Density-matrix conditions for a seven-site cluster with 12 bonds in the Hubbard model

The seven sites have one orbital each, and the 12 bonds are 1–2–…–7, 1–4, 1–7, 2–5, 3–5, 3–7 and 4–7. The Hamiltonian is H = −t Σ hᵢⱼ + U Σ nᵢ↑nᵢ↓, where hᵢⱼ = Σσ (c†ᵢσ cⱼσ + h.c.) hops along a bond. Here t = 1 and U = 12, so energies are in units of t.

We bound E₀, the lowest energy of this finite lattice model with five electrons and any spin, by minimizing ⟨H⟩ under conditions that every two-electron density matrix obeys. The dual solutions are verified in interval arithmetic.

Bounds are rounded outwards (lower ones down, upper ones up). Gaps, gains and their percentages come from the printed numbers.

The one-electron levels are −3.569, −0.802, −0.636, 0, 0.555, 2.204 and 2.247, so five free electrons leave an open shell, with one in the orbital at −0.636. The best determinant found, with Sᶻ = 3/2, gives E₀ ≤ −4.676 and a Lanczos vector of spin 1/2 over 735 determinants gives E₀ ≤ −5.959, a correlation energy of 1.283.

Averaged over spin rotations and the symmetry (1↔2, 3↔4, 5↔7), the one- and two-electron density matrices have 353 distinct entries, which fix ⟨H⟩ and are tied by ⟨Σnᵢ⟩ = 5 and ⟨c†c(Σnᵢ − 5)⟩ = 0. Condition D asks for ⟨A†A⟩ ≥ 0 for every combination A of products cc, which gives blocks of 28 singlet and 21 triplet pairs. Alone, it lets all 10 electron pairs take the ground state of two electrons with the one-body terms divided by 4. That energy is at least −1.5150 for a singlet and −1.0927 for a triplet, so E₀ ≥ 10×(−1.5150) = −15.1500. This puts 4.38 electrons in one orbital.

Q does the same for c†c†, and G for c†c less a constant, with 49 charge and 49 spin operators. T1 and T2 ask for ⟨A†A + AA†⟩ ≥ 0 with A made of ccc or of c†cc, in which three-electron terms cancel; T2 has 343 spin-½ and 147 spin-3/2 operators. Symmetry splits the blocks further.

conditions | largest block | seconds | E₀ ≥ | gap/correlation energy
DQ | 16 | 0.1 | −7.808 | 144%
DG | 25 | 0.2 | −6.878 | 72%
DQG | 25 | 0.3 | −6.827 | 68%
DQG + T1 | 56 | 0.6 | −6.584 | 49%
DQG + T2 terms within a bond | 40 | 0.3 | −6.821 | 67%
DQG + T2 terms on any two sites | 67 | 0.3 | −6.731 | 60%
DQG + T1 + T2 | 172 | 4.9 | −6.340 | 30%
DQG at Sᶻ = ½, without the spin average | 49 | 1.3 | −6.702 | 58%

The optima found violate the missing conditions by these lowest eigenvalues, for A with a unit vector of coefficients over distinct products of spin orbitals.

optimum | Q (singlet, triplet) | G (charge, spin) | T1 (spin ½, 3/2) | T2 (spin ½, 3/2)
D | −1.3, −1.3 | −1.1, −6.6 | −1.4, −1.4 | −6.6, −6.6
DQ | imposed | −0.19, −0.21 | −0.12, −0.056 | −0.28, −0.31
DG | −0.064, ≥ 0 | imposed | −0.092, −0.023 | −0.14, −0.056
DQG | imposed | imposed | −0.087, −0.013 | −0.096, −0.053
DQG + T1 | imposed | imposed | imposed | −0.049, −0.039

A most violated T2 operator at the DQG optimum has 2%, 62% and 36% of its weight on one, two and three sites. Of the 0.487 that T1 and T2 gain together, T1 alone brings 50% and T2 within bonds 1%. Taking one block out of DQG lowers its unrounded bound by 4.399 for D's singlets, 0.441 for G's spin block, 0.101 for G's charge block, 0.051 for Q's singlets and 0.034 for D's triplets, and by under 0.001 for Q's triplets. Some of the uncertified optimal moments compare with the symmetry-averaged trial state's as follows.

moment | DQ | DQG | all five | trial state
⟨n₁⟩ | 0.740 | 0.754 | 0.755 | 0.761
⟨n₃⟩ | 0.636 | 0.642 | 0.648 | 0.638
⟨n₅⟩ | 0.718 | 0.701 | 0.686 | 0.662
⟨n₆⟩ | 0.812 | 0.807 | 0.822 | 0.878
⟨n₁↑n₁↓⟩ | 0.002 | 0.005 | 0.007 | 0.011
⟨n₃↑n₃↓⟩ | 0.002 | 0.007 | 0.011 | 0.015
⟨n₅↑n₅↓⟩ | 0.004 | 0.008 | 0.011 | 0.015
⟨n₆↑n₆↓⟩ | 0.001 | 0.002 | 0.003 | 0.004
⟨h₁₂⟩ | 0.295 | 0.420 | 0.359 | 0.008
⟨h₁₄⟩ | 0.883 | 0.692 | 0.670 | 0.830
⟨h₁₇⟩ | 0.796 | 0.656 | 0.669 | 0.814
⟨h₃₄⟩ | 0.652 | 0.670 | 0.632 | 0.528
⟨h₃₅⟩ | 0.964 | 0.772 | 0.792 | 0.896
⟨S₁·S₂⟩ | −0.045 | −0.095 | −0.068 | −0.147
⟨S₁·S₄⟩ | −0.295 | −0.167 | −0.154 | −0.218
⟨S₁·S₇⟩ | −0.220 | −0.133 | −0.140 | −0.243
⟨S₃·S₄⟩ | −0.133 | −0.117 | −0.116 | −0.069
natural occupation 2 | 1.387 | 1.173 | 1.183 | 1.448
natural occupation 3 | 1.151 | 1.092 | 1.044 | 0.990
natural occupation 4 | 0.262 | 0.503 | 0.524 | 0.415

As U varies, the first three rungs give these lower bounds.

U | best determinant | trial spin | E₀ ≤ | DQ | DG | DQG | last gap/correlation energy
−4 | −13.543 | 1/2 | −14.220 | −41.847 | −15.407 | −15.398 | 174%
1 | −8.547 | 1/2 | −8.622 | −8.776 | −8.658 | −8.645 | 31%
2 | −7.768 | 1/2 | −8.046 | −8.460 | −8.166 | −8.133 | 31%
4 | −6.642 | 1/2 | −7.260 | −8.150 | −7.588 | −7.549 | 47%
8 | −5.213 | 1/2 | −6.406 | −7.911 | −7.095 | −7.052 | 54%
16 | −4.451 | 1/2 | −5.689 | −7.750 | −6.759 | −6.700 | 82%